Extended Bose–Hubbard model on the nbo net at fixed chemical potential: moment bootstrap

Each site of the infinite nbo net (the face and edge centres of a cubic lattice, with square-planar bonds) holds any number of bosons, n = b†b. A site has 4 neighbours.
H = −Σ_⟨ij⟩ (b_i†b_j + h.c.) + Σ_⟨ij⟩ n_i n_j + 2 Σ n_i(n_i − 1) − (5/2) Σ n_i.
Bound e, the lowest energy per site over all particle numbers.

Bounds and proved ranges are rounded outwards (lower ends down, upper ends up). Gaps come from the rounded bounds.

For a first lower bound, dropping (b_i − b_j)†(b_i − b_j) ≥ 0 and n_i n_j ≥ 0 from every bond leaves 2n(n − 1) − (13/2)n on each site. For n = 0, 1, 2, … this convex function starts 0, −13/2, −9, −15/2, −2, so e ≥ −9.

Trial states give the upper bounds −3.034 from a mean-field product with ⟨n⟩ = 0.91 and |⟨b⟩| = 0.92; −3.109 from a product of clusters of 4 sites.

The bootstrap works with the moments of a large periodic lattice's ground state, which stays a ground state when averaged over the space group, complex conjugation and the global phase. Let 1 be a neighbour of site 0, and average over the choices. Then
e = −(5/2)⟨n⟩ + 2⟨b†²b²⟩ − 4⟨b₀†b₁⟩ + 2⟨n₀n₁⟩.
Minimizing this under constraints that the ground state obeys gives a lower bound. For any operators O, the matrix ⟨O†O′⟩ is positive (positivity), and ⟨[H, O]⟩ = 0 (stationarity). As no O can lower the energy, the matrix G(O, O′) = ½⟨O†[H, O′] + O′†[H, O]⟩ is positive too (stability). For example,
G(b, b) = (5/2)⟨n⟩ − 4⟨b†²b²⟩ + 4⟨b₀†b₁⟩ − 4⟨n₀n₁⟩
G(b†, b†) = −5/2 + (19/2)⟨n⟩ + 4⟨b†²b²⟩ − 4⟨b₀†b₁⟩ + 4⟨n₀n₁⟩
G(n, n) = 4⟨b₀†b₁⟩
G(b², b²) = ⟨b†²b²⟩ − 8⟨b†³b³⟩ + 8⟨b₀†²b₀b₁⟩ − 8⟨b₀†²b₁†b₀²b₁⟩
G(b†b², b†b²) = −(3/2)⟨b†²b²⟩ − (19/2)⟨b†³b³⟩ − 4⟨b†⁴b⁴⟩ + 8⟨b₀†²b₀b₁⟩ − 4⟨b₀†²b₁†b₀²b₁⟩ + 4⟨b₀†³b₀²b₁⟩ − 4⟨b₀†³b₁†b₀³b₁⟩
G(b†², b†²) = −2 + 60⟨n⟩ + 47⟨b†²b²⟩ + 8⟨b†³b³⟩ − 16⟨b₀†b₁⟩ + 32⟨n₀n₁⟩ − 8⟨b₀†²b₀b₁⟩ + 8⟨b₀†²b₁†b₀²b₁⟩
G(b, b†b²) = −(3/2)⟨b†²b²⟩ − 4⟨b†³b³⟩ + 4⟨b₀†²b₀b₁⟩ − 4⟨b₀†²b₁†b₀²b₁⟩

The first rung is positivity for the operators 1, b₀², b₀³, and b, b† and n on site 0 and its 4 neighbours. Later rungs add stationarity and stability, which grow with the moments in use, and these groups of operators with their adjoints (not counting any that the first rung has):
hops (8 operators): b_i†b_j, n_j on bonds at site 0
far (24 operators): b within two steps
two-step (36 operators): b_i†b_k for two-step paths that contain site 0
cubics (42 operators): b_i, n_i b_i, n_i b_j, b_i†b_j² on the hops' bonds
pairs (17 operators): b_i², b_i b_j there
quartics (25 operators): b_i†²b_i², b_i†²b_i b_j, n_i n_j there
integers: ⟨O†(n₀ − m)(n₀ − m − 1)O′⟩ is positive, for m = 0…3 and O of degree 2 or less
Each dual certificate is checked in interval arithmetic. Its residual is controlled by a priori bounds ⟨b†ᵏbᵏ⟩ ≤ 2.7, 4.3, 6.0, 9.3, … for k = 1, 2, …, which follow from G(bᵏ, bᵏ) ≥ 0.

Each row keeps the earlier constraints. Where there was a choice, the first column shows the gap that each candidate would leave, and the best was taken. Gaps to −3.109 are relative to the size of the best trial state's hopping energy, which is 3.42.
gap if added | added | moments | largest matrix | e ≥ | gap | seconds (other candidates excluded)
– | first rung | 9 | 6 | −4.516 | 41% | 0.03
– | stationarity and stability | 23 | 6 | −4.516 | 41% | 0.03
hops 14%, far 41%, two-step 41%, cubics 22%, pairs 41%, quartics 41%, integers 41% | hops | 65 | 14 | −3.603 | 14% | 0.08
far 14%, two-step 12%, cubics 13%, pairs 13%, quartics 12%, integers 14% | two-step | 106 | 50 | −3.503 | 12% | 0.1
far 11%, cubics 10%, pairs 9.7%, quartics 9.3%, integers 12% | quartics | 221 | 75 | −3.427 | 9.3% | 0.3
far 8.7%, cubics 8.5%, pairs 9.0%, integers 9.2% | cubics | 458 | 75 | −3.400 | 8.5% | 1
far 7.4%, pairs 8.5%, integers 8.5% | far | 678 | 75 | −3.361 | 7.4% | 2
pairs 7.3%, integers 7.3% | pairs | 678 | 75 | −3.359 | 7.3% | 2
– | integers | 688 | 75 | −3.358 | 7.3% | 3
The last rung has 49 stationarity equations. Its gap is 9.4% without stability, 9.1% without two-step, 8.9% without hops, 8.5% without far, 8.3% without cubics, 8.2% without quartics, 7.5% without stationarity and still 7.3% without pairs or without integers.

Some optimal moments of the first and last rungs follow. They are uncertified, and quantities at an optimum use their unrounded values. Extremizing a moment on the last rung, with the energy held below the best trial state's, proves a range for it. A dash marks a first-rung moment that isn't in e.
moment | first rung | last rung | proved range
⟨n⟩ | 1.06 | 0.96 | 0.82 to 1.04
⟨b†²b²⟩ | 179.33 | 0.51 | 0.32 to 0.68
⟨b₀†b₁⟩ | 1.06 | 0.88 | 0.69 to 0.95
⟨n₀n₁⟩ | −178.13 | 0.77 | 0.51 to 0.94
⟨b†³b³⟩ | – | 0.16 | 0.03 to 0.26
At the last optimum, G(b, b†b²)² ≤ G(b, b) G(b†b², b†b²) reads 0.326² ≤ 0.789 × 1.56. The bounds leave open whether the density is exactly 1. In all, −3.358 ≤ e ≤ −3.109. Fitted to the last rung's moments, the operator A ≈ b₀ + 0.11n₀b₀ − 0.41 Σ_j b_j + 0.078n₀ Σ_j b_j + 0.11 Σ_j n_j b_j has ⟨A†A⟩ = 0.0073 before rounding, against 0.96 for its first term alone, so its square is a nearly tight constraint.

With stationarity, stability, hops, two-step and quartics added, at other chemical potentials:
coefficient of Σ n | e ≥ | trial state's e | ⟨n⟩
−1/2 | −1.78 | −1.52 | 0.46 to 0.82
−3/2 | −2.54 | −2.25 | 0.59 to 0.95
−7/2 | −4.45 | −4.10 | 0.86 to 1.21
−9/2 | −5.61 | −5.22 | 0.99 to 1.34